Two atoms in a one-dimensional trap with a point barrier

Atoms A and B of masses 2 and 1 move on a continuous line, each in a harmonic trap with ħ = ω = 1, at whose centre sits a fixed point barrier C. Pairs repel by gδ(x − x′), with g(AB) = 1, g(AC) = 2 and g(BC) = 2. E is the third level of odd parity.

Bounds are rounded outwards (lower ones down, upper ones up). Gaps come from the printed numbers.

In mass-scaled coordinates this is a plane oscillator, where a pair of reduced mass μ makes a δ line of strength γ = g√μ: 1√(2/3) = 0.81650 for AB, 2√2 = 2.8284 for AC and 2√1 = 2.0000 for BC. Each ordering fills a wedge of angle φ, with cos²φ = (2/3) × 2/2² = 1/3 (54.736°) for BAC, cos²φ = (2/3) × 1/1² = 2/3 (35.264°) for ABC and φ = 90° for ACB. Free levels are 2, 2, 4, 4, 4, 4, 6, 6, …, and hard cores on all three pairs give 3 + 180°/90.000° in ACB, so 4 ≤ E ≤ 5.

Weinstein weakens each line by letting it act on only n Hermite modes. With G their free resolvent, each negative eigenvalue of 1/γ + G(ε) is a level lifted above ε. One mode for each line lifts this level by less than 0.01.

Rayleigh–Ritz with polynomials in each wedge's polar coordinates gives upper bounds. Gaps are relative to the shift from 4, about 0.468.
n | trial functions | lower | upper | gap | time
1 | hard cores | 4.00 | 5.00 | 214% | 0.12 s
2 | 18 | 4.46 | 4.76 | 64% | 0.13 s
4 | 60 | 4.46751 | 4.46790 | 0.083% | 0.17 s
8 | 126 | 4.4675355 | 4.4675398 | 0.00092% | 0.26 s
16 | 270 | 4.46753841 | 4.46753894 | 0.00011% | 0.55 s
So 4.46753841 ≤ E ≤ 4.46753894. Eight modes give 4.437 without AB (whose trial ⟨V⟩ is 0.010), 4.065 without AC (whose trial ⟨V⟩ is 0.011) and 4.016 without BC (whose trial ⟨V⟩ is 0.299).

The same methods enclose the other low levels of this symmetry.
level | free | bounds (lower at n = 8) | all cores hard
lowest | 2 | [2.631648, 2.631650] | 1 + 180°/90.000° ≈ 3.000 in ACB
second | 2 | [3.076067, 3.076113] | 1 + 180°/54.736° ≈ 4.289 in BAC
fourth | 4 | [4.579327, 4.579330] | 1 + 360°/90.000° ≈ 5.000 in ACB
fifth | 4 | [4.774179, 4.774181] | 1 + 180°/35.264° ≈ 6.104 in ABC
sixth | 4 | [4.99003, 4.99020] | 3 + 180°/54.736° ≈ 6.289 in BAC

Scaling all couplings:
g(AB), g(AC), g(BC) | lower at n = 16 | upper
0.1, 0.2, 0.2 | 4.0599842 | 4.0599844
0.5, 1, 1 | 4.2721715 | 4.2721718
2, 4, 4 | 4.6867518 | 4.6867526
10, 20, 20 | 4.9372505 | 4.9372510